A local average in the Ising antiferromagnet in a field on the prismatic pentagonal lattice

The infinite prismatic pentagonal lattice has sites A, B and C in each cell (x,y). The bonds are A–B, A–B(−1,0), A–C(0,−1), B–C, C–C(1,0) and their translates, where a bare letter means cell 0. Each site has a spin + or −, and δᵢⱼ is 1 for equal spins and 0 otherwise, while uᵢ is 1 for + and 0 for −. The Boltzmann weight has a factor (3/5)^δᵢⱼ for each bond and 3^uᵢ for each site. Up to a shift of the energy's zero, that is H = −ΣJσᵢσⱼ − hΣσᵢ with βJ = −0.255 and βh = 0.549. Bound ⟨uᵢ⟩ on site A, averaged over the lattice's symmetries, in any periodic Gibbs state.

Bounds are rounded outwards (lower ones down, upper ones up), and the gaps between them come from the printed numbers.

Averaging over lattice symmetries keeps a state Gibbs. In a Gibbs state any finite set of free sites has Boltzmann probabilities given its boundary (the Dobrushin–Lanford–Ruelle equations), but the boundary's distribution is unknown. So any quantity's average lies between its least and greatest conditional mean, and terms that average to zero by symmetry may be added to it first. The tables give these conditional means, with one boundary state for each distinct row of means, and in each ⟨X⟩ is the wanted average.

Let site 0 = A be free, with the boundary 1 = B, 2 = B(−1,0), 3 = C(0,−1). Take X = u₀ and Y = (u₁ + u₂)/2. By symmetry ⟨X⟩ = ⟨Y⟩.
boundary | odds +:− | X | Y | X − (11/36)(X − Y) | X − (3/11)(X − Y)
+++ | 81:125 | 81/206 | 1 | 4291/7416 | 0.559
++− | 9:5 | 9/14 | 1 | 0.752 | 0.740
+−+ | 9:5 | 9/14 | 1/2 | 0.599 | 0.604
+−− | 5:1 | 5/6 | 1/2 | 0.731 | 49/66
−−+ | 5:1 | 5/6 | 0 | 0.579 | 0.606
−−− | 125:9 | 125/134 | 0 | 0.648 | 0.678
X − (11/36)(X − Y) is least at +++, so ⟨X⟩ ≥ 4291/7416. X − (3/11)(X − Y) is greatest at +−−, so ⟨X⟩ ≤ 49/66.

Let sites 0 = C(0,−1) and 1 = A be free, with the boundary 2 = B(0,−1), 3 = C(1,−1), 4 = C(−1,−1), 5 = B, 6 = B(−1,0). Take X = u₁, Y = (u₅ + u₆)/2, V = u₀ and W = (u₃ + u₄)/2. By symmetry ⟨X⟩ = ⟨Y⟩ and ⟨V⟩ = ⟨W⟩.
boundary | odds ++:+−:−+:−− | X | Y | V | W | X − (7/25)(X − Y) + (1/20)(V − W) | X − (11/36)(X − Y) + (1/24)(V − W)
+++++ | 2187:3375:5625:3125 | 0.5458 | 1 | 0.3886 | 1 | 0.642 | 0.659
++++− | 243:135:625:125 | 217/282 | 1/2 | 63/188 | 1 | 0.661 | 0.6595
+++−− | 1215:243:3125:225 | 0.903 | 0 | 0.303 | 1 | 0.615 | 0.598
++−++ | 243:375:225:125 | 117/242 | 1 | 309/484 | 1/2 | 0.635 | 0.647
++−+− | 27:15:25:5 | 13/18 | 1/2 | 7/12 | 1/2 | 0.664 | 0.658
++−−− | 135:27:125:9 | 65/74 | 0 | 81/148 | 1/2 | 0.635 | 0.612
+−−++ | 81:125:27:15 | 27/62 | 1 | 103/124 | 0 | 0.635 | 0.643
+−−+− | 45:25:15:3 | 15/22 | 1/2 | 35/44 | 0 | 0.671 | 0.659
+−−−− | 375:75:125:9 | 125/146 | 0 | 225/292 | 0 | 0.655 | 0.627
−++++ | 243:375:225:125 | 117/242 | 1 | 309/484 | 1 | 0.610 | 0.626
−+++− | 27:15:25:5 | 13/18 | 1/2 | 7/12 | 1 | 0.639 | 0.637
−++−− | 135:27:125:9 | 65/74 | 0 | 81/148 | 1 | 361/592 | 0.591
−+−++ | 81:125:27:15 | 27/62 | 1 | 103/124 | 1/2 | 0.610 | 0.622
−+−+− | 45:25:15:3 | 15/22 | 1/2 | 35/44 | 1/2 | 0.646 | 0.639
−+−−− | 375:75:125:9 | 125/146 | 0 | 225/292 | 1/2 | 0.630 | 0.606
−−−++ | 2025:3125:243:135 | 0.410 | 1 | 0.932 | 0 | 0.622 | 0.629
−−−+− | 1125:625:135:27 | 315/478 | 1/2 | 875/956 | 0 | 0.660 | 0.649
−−−−− | 3125:625:375:27 | 0.843 | 0 | 625/692 | 0 | 0.652 | 0.623
X − (7/25)(X − Y) + (1/20)(V − W) is least at −++−−, so ⟨X⟩ ≥ 361/592. X − (11/36)(X − Y) + (1/24)(V − W) is greatest at ++++−, so ⟨X⟩ ≤ 0.6595.

Let sites 0 = B(0,−1), 1 = C(0,−1) and 2 = A be free, with the boundary 3 = A(0,−1), 4 = A(1,−1), 5 = C(1,−1), 6 = C(−1,−1), 7 = B, 8 = B(−1,0). Take X = (u₀ + u₂)/2, Y = (u₃ + u₄ + u₇ + u₈)/4, V = u₁ and W = (u₅ + u₆)/2. By symmetry ⟨X⟩ = ⟨Y⟩ and ⟨V⟩ = ⟨W⟩.
boundary | X | Y | V | W | X − (9/32)(X − Y) + (2/49)(V − W) | X − (10/31)(X − Y) + (2/49)(V − W)
++++++ | 0.516 | 1 | 0.510 | 1 | 0.632 | 0.652
+++++− | 0.63868 | 3/4 | 103/228 | 1 | 0.648 | 0.65221
++++−− | 0.715 | 1/2 | 0.416 | 1 | 0.631 | 0.622
+++−++ | 0.457 | 1 | 0.743 | 1/2 | 0.620 | 0.642
+++−+− | 303/518 | 3/4 | 103/148 | 1/2 | 0.639 | 0.646
+++−−− | 469/698 | 1/2 | 0.664 | 1/2 | 0.630 | 0.623
++−−++ | 0.421 | 1 | 0.889 | 0 | 0.620 | 0.644
++−−+− | 0.548 | 3/4 | 515/596 | 0 | 0.640 | 0.648
++−−−− | 0.640 | 1/2 | 0.846 | 0 | 0.635 | 0.629
+−+++− | 47/62 | 1/2 | 49/124 | 1 | 0.661 | 0.650
+−++−− | 653/786 | 1/4 | 189/524 | 1 | 0.641 | 0.617
+−+−+− | 27/38 | 1/2 | 49/76 | 1/2 | 0.657 | 0.649
+−+−−− | 205/258 | 1/4 | 105/172 | 1/2 | 0.646 | 0.623
+−−−+− | 495/734 | 1/2 | 0.834 | 0 | 0.659 | 0.652
+−−−−− | 0.765 | 1/4 | 0.813 | 0 | 0.653 | 0.632
−−++−− | 0.9002 | 0 | 0.3276 | 1 | 0.6196 | 0.582
−−+−−− | 0.8756 | 0 | 0.5751 | 1/2 | 0.632 | 0.596
−−−−−− | 0.854 | 0 | 0.790 | 0 | 0.646 | 0.611
X − (9/32)(X − Y) + (2/49)(V − W) is least at −−++−−, so ⟨X⟩ ≥ 0.6196. X − (10/31)(X − Y) + (2/49)(V − W) is greatest at +++++−, so ⟨X⟩ ≤ 0.6523.

Using every such identity gives a linear program for the boundary states' probabilities. Each row below adds one set of free sites, which replaces any that it contains. Gaps are relative to |⟨uᵢ⟩ − 1/2|, the distance from random states, which is 0.142 at the last row's midpoint.
region added | unknowns | ⟨uᵢ⟩ ≥ | ⟨uᵢ⟩ ≤ | gap | time
each single site | 15 | 0.608 | 0.658 | 35% | 0.01 s
B(−1,0), A | 19 | 0.633 | 0.651 | 13% | 0.01 s
C(0,−1), A | 30 | 0.636 | 0.648 | 8.5% | 0.02 s
C, C(1,0) | 54 | 0.636 | 0.648 | 8.5% | 0.02 s
A, B, A(1,0) | 64 | 0.6390 | 0.6444 | 3.8% | 0.03 s
B(0,−1), C(0,−1), A | 68 | 0.6392 | 0.6435 | 3.0% | 0.03 s
B(−1,0), A, B, A(1,0) | 84 | 0.6398 | 0.6430 | 2.3% | 0.03 s
A, B, A(1,0), B(1,0), A(2,0) | 120 | 0.6400 | 0.6427 | 1.9% | 0.05 s
C(1,−1), A, B, A(1,0), B(1,0), A(2,0) | 120 | 0.6406 | 0.6424 | 1.3% | 0.07 s
B(−1,0), A, B, C, A(1,0), B(1,0), A(0,1) | 160 | 0.6409 | 0.6421 | 0.85% | 0.2 s

In row 9, the range is [0.5158, 0.7387] from one region and its own symmetries alone, [0.6381, 0.6464] with identities between single sites and [0.6405, 0.6425] with those between pairs. With the weight (3/5)^(δᵢⱼ) changed to w^(δᵢⱼ), row 9 gives [0.5548, 0.5739] at w = 1/4, [0.5901, 0.5982] at w = 2/5, [0.6807, 0.6810] at w = 3/4 and [0.7034, 0.7036] at w = 5/6.